Weighted clusters for the spin-1/2 Heisenberg model in a field on a planar tiling (3³.4; 3.4.3.4.3.4.3.4.3.4.3.4), J = (1, 0.3), h = 0.6

Spins 1/2 sit on an infinite planar tiling with the polygons (3³.4; 3.4.3.4.3.4.3.4.3.4.3.4) around its vertices. Its 2D cell has seven sites (A, B1 to B6), and B1(1,0) is B1 shifted by (1,0) cells. Each cell's 18 bonds form two symmetry classes:
class 1, J₁ = 1: B1–B3, B1–B4, B2–B5, B2–B6, B3–B4, B5–B6 (making triangles)
class 2, J₂ = 0.3: A–B1, A–B1(1,0), A–B2, A–B2(1,0), A–B3(1,0), A–B3(1,−1), A–B4, A–B4(1,−1), A–B5, A–B5(0,1), A–B6(1,0), A–B6(0,1) (making a connected net)
H = Σ J Sᵢ·Sⱼ − h Σ Sᶻᵢ counts each bond once, with h = 0.6 and ħ = 1. Bound the ground-state energy per site, e.

Bounds are rounded outwards (lower ones down, upper ones up), and the levels in the term-by-term sum down. Unless stated otherwise, gaps and percentages come from the printed numbers.

Let c₁, c₂ be the means of ⟨S·S⟩ over each class and m(A), m(B) those of ⟨Sᶻ⟩ over each letter's sites. Then e = (6/7)c₁ + (18/35)c₂ − (3/35)m(A) − (18/35)m(B). Let each bond take the field (1/6)|J| from an A site and (3/13)|J| from a B site. One bond splits by its total Sᶻ, with levels −0.75, 0.25, 1/52, 25/52 in class 1; −0.075 ± √(0.15² + (1/104)²), 1/65, 7/52 in class 2. Term by term, e ≥ −(6/7) × 0.75 − (12/7) × 0.2254 > −1.0293.

Any state bounds e from above. These repeat a unit along the given cell vectors, perhaps with commuting or disjoint gates on top, so that interval arithmetic can evaluate them on the infinite lattice.
optimized unit | repeated by | e ≤
21 unentangled spins | (1,1) (1,−2) | −0.2182
21 spins with 54 commuting gates exp(−iθSᶻSᶻ), one a bond, in local axes | (1,1) (1,−2) | −0.3408
one 11-site and one 10-site cluster | (1,1) (1,−2) | −0.3399
two 14-site clusters joined by four 4-site gates | (2,−4) (1,0) | −0.3430

For Anderson's cluster bound, spread one cell's total couplings, 6 for c₁, 3.6 for c₂, −0.6 for m(A) and −3.6 for m(B), over the matching terms in a cluster, to make an operator W. Averaged over its symmetry copies, ⟨W⟩ = 7e in the ground state, so e ≥ λ/7 for its lowest eigenvalue λ. The weights can be tuned, and other terms added with weights that cancel over equivalent places, since neither changes that average. These are six of 50 clusters tried with tuned weights, each the best trade-off of bound and simplicity in its size range, except V, picked as a weaker contrast:
I, B1 with its four neighbours: B1, B3, B4, A, A(−1,0)
II, B1 with its four neighbours and two further sites: B1, A, A(−1,0), B2, B3, B4, A(−1,1)
III, B1 with its four neighbours and four further sites: B1, A, A(−1,0), B2, B3, B4, A(−1,1), B5, B6
IV, B1 with its four neighbours and seven further sites: B1, A, A(−1,0), B2, B3, B4, A(−1,1), B5, B6, A(0,−1), B6(0,1), B5(−1,1)
V, a class-1 triangle with its three neighbours and six further sites: B1, B3, B4, A, A(−1,0), A(−1,1), B5, B6, B2(0,1), B5(0,1), B2(−1,1), B6(−1,1)
VI, a class-2 square with eight of its 20 neighbours and two further sites: A, B1, A(−1,0), B2, B3, B4, B5, B6, A(0,−1), A(−1,1), B4(0,−1), B6(0,1), B3(1,−1), B5(−1,1)

The table has certified lower bounds on e, with the number of free weights in brackets. The gap is from a row's best bound to the best trial state's energy, relative to that energy's magnitude, 0.3430.
cluster | sites | bonds by class | equal weights | tuned weights | added pair terms | added three-site terms | gap | seconds
I | 5 | 3+4 | −0.4018 | −0.3815 (3) | −0.3741 (7) | −0.3701 (13) | 7.9% | 0.2
II | 7 | 3+8 | −0.4236 | −0.3674 (7) | −0.3673 (19) | −0.3635 (49) | 6.0% | 0.7
III | 9 | 6+10 | −0.3729 | −0.3628 (11) | −0.3615 (33) | −0.3599 (115) | 4.9% | 5
IV | 12 | 6+16 | −0.4140 | −0.3601 (16) | −0.3594 (62) | not run | 4.8% | 13
V | 12 | 6+12 | −0.5224 | −0.3674 (3) | −0.3643 (9) | −0.3602 (27) | 5.0% | 10
VI | 14 | 6+20 | −0.4336 | −0.3594 (8) | −0.3587 (32) | not run | 4.6% | 26
On VI, tuned weights close 82% of the gap from −0.4336 and added pair terms 0.77%.

Number the sites of III from 1 to 9. Each row's terms share its weight evenly.
for | terms | equal weight | mean in a ground state of that W | tuned weight
c₁ | 1–5, 1–6 | 2 | −0.073 | 2.522
c₁ | 4–8, 4–9 | 2 | −0.028 | 1.626
c₁ | 5–6 | 1 | −0.602 | 1.218
c₁ | 8–9 | 1 | −0.687 | 0.634
c₂ | 1–2, 1–3 | 0.72 | −0.348 | 0.945
c₂ | 2–4, 3–4 | 0.72 | −0.337 | 0.542
c₂ | 2–6, 3–5 | 0.72 | −0.142 | 1.018
c₂ | 2–8, 3–9 | 0.72 | −0.132 | 0.309
c₂ | 5–7, 6–7 | 0.72 | −0.070 | 0.786
m(A) | 2, 3 | −0.4 | −0.310 | −0.448
m(A) | 7 | −0.2 | 0.425 | −0.152
m(B) | 1 | −0.6 | 0.336 | −0.955
m(B) | 4 | −0.6 | 0.390 | −0.364
m(B) | 5, 6 | −1.2 | −0.007 | −1.901
m(B) | 8, 9 | −1.2 | −0.008 | −0.38
Equal weights let c₁ be −0.687 on 8–9 but −0.028 on the equivalent 4–8. Tuning gives these two terms the weights 0.63 and 0.81, and both means become −0.248 in a mixture of the tuned W's lowest states. For total Sᶻ = −3/2, −1/2, 1/2, 3/2, 5/2, W's lowest levels are −2.0957, −2.4199, −2.5394, −2.5392, −2.2718, and no other sector goes below the least of them. With these rounded weights, interval Cholesky factorization proves W ≥ −2.5395, so e ≥ −0.3628.

That optimum still tells apart operators that the lattice makes equivalent. Added terms equalize the sets (a), (b) and (c) in turn, each the best of up to four tried, using nine of the 22 further free weights.
set | added terms | mean just before its turn | weight
(a) | Sᶻ₁Sᶻ₅, Sᶻ₁Sᶻ₆ | −0.082 | 1.403
(a) | Sᶻ₄Sᶻ₈, Sᶻ₄Sᶻ₉ | −0.076 | −1.06
(a) | Sᶻ₅Sᶻ₆ | −0.083 | 0.616
(a) | Sᶻ₈Sᶻ₉ | −0.098 | −0.959
(b) | Sᶻ₁Sᶻ₂, Sᶻ₁Sᶻ₃ | −0.076 | −0.42
(b) | Sᶻ₂Sᶻ₄, Sᶻ₃Sᶻ₄ | −0.066 | 0.669
(b) | Sᶻ₂Sᶻ₆, Sᶻ₃Sᶻ₅ | −0.068 | 0.076
(b) | Sᶻ₂Sᶻ₈, Sᶻ₃Sᶻ₉ | −0.072 | 0.225
(b) | Sᶻ₅Sᶻ₇, Sᶻ₆Sᶻ₇ | −0.075 | −0.55
(c) | SˣSˣ + SʸSʸ on 1–7 | 0.092 | 0.087
(c) | SˣSˣ + SʸSʸ on 2–5, 3–6 | 0.079 | −0.168
(c) | SˣSˣ + SʸSʸ on 2–9, 3–8 | 0.088 | 0.081
The 15 earlier weights are now 2.138, 1.887, 1.105, 0.87, 0.977, 0.427, 0.93, 0.239, 1.027, −0.483, −0.117, −0.934, −0.391, −2.01, −0.265. With this rounding, W ≥ −2.5325, so e ≥ −0.3618, a gain of 0.001. With unrounded weights, the three steps bring 40%, 47% and 13% of the gain. The table's −0.3615 comes from a separate certificate, with all 33 free weights tuned to seven decimals.

The best lower bound is the table's entry for VI with added pair terms, whose certificate isn't printed. So −0.3587 ≤ e ≤ −0.3430, which is 0.1248 to 0.1405 below the unentangled state's −0.2182.
uncertified mean | optimum of cluster VI | best trial state | difference × coefficient in e
c₁ | −0.2480 | −0.2464 | 0.0014
c₂ | −0.1567 | −0.0897 | 0.0345
m(A) | 0.0094 | 0.0629 | −0.0046
m(B) | 0.1258 | 0.1562 | −0.0156
The last column adds up to 0.0157, which is cluster VI's gap.

Retuning cluster IV, without added terms, at other values of h gives these bounds, beside its uncertified means:
h | e ≥ | c₁ | c₂ | m(A) | m(B)
0 | −0.3236 | −0.25 | −0.21 | 0.00 | 0.00
0.2 | −0.3283 | −0.25 | −0.20 | −0.05 | 0.06
0.4 | −0.3414 | −0.25 | −0.18 | −0.04 | 0.10
0.8 | −0.3862 | −0.24 | −0.11 | 0.18 | 0.15
1 | −0.4174 | −0.24 | −0.11 | 0.18 | 0.16
1.4 | −0.4876 | −0.18 | −0.03 | 0.33 | 0.21
Used as a trial state at another h, the original ground state has energy e + (−(1/7)m(A) − (6/7)m(B))(h − 0.6), which can't be below that row's bound. Since e ≤ −0.3430, h = 1.4 gives (1/7)m(A) + (6/7)m(B) ≤ (−0.4876 + 0.3430)/(−0.8) ≤ 0.181 and h = 0.2 gives (1/7)m(A) + (6/7)m(B) ≥ (−0.3283 + 0.3430)/0.4 ≥ 0.036.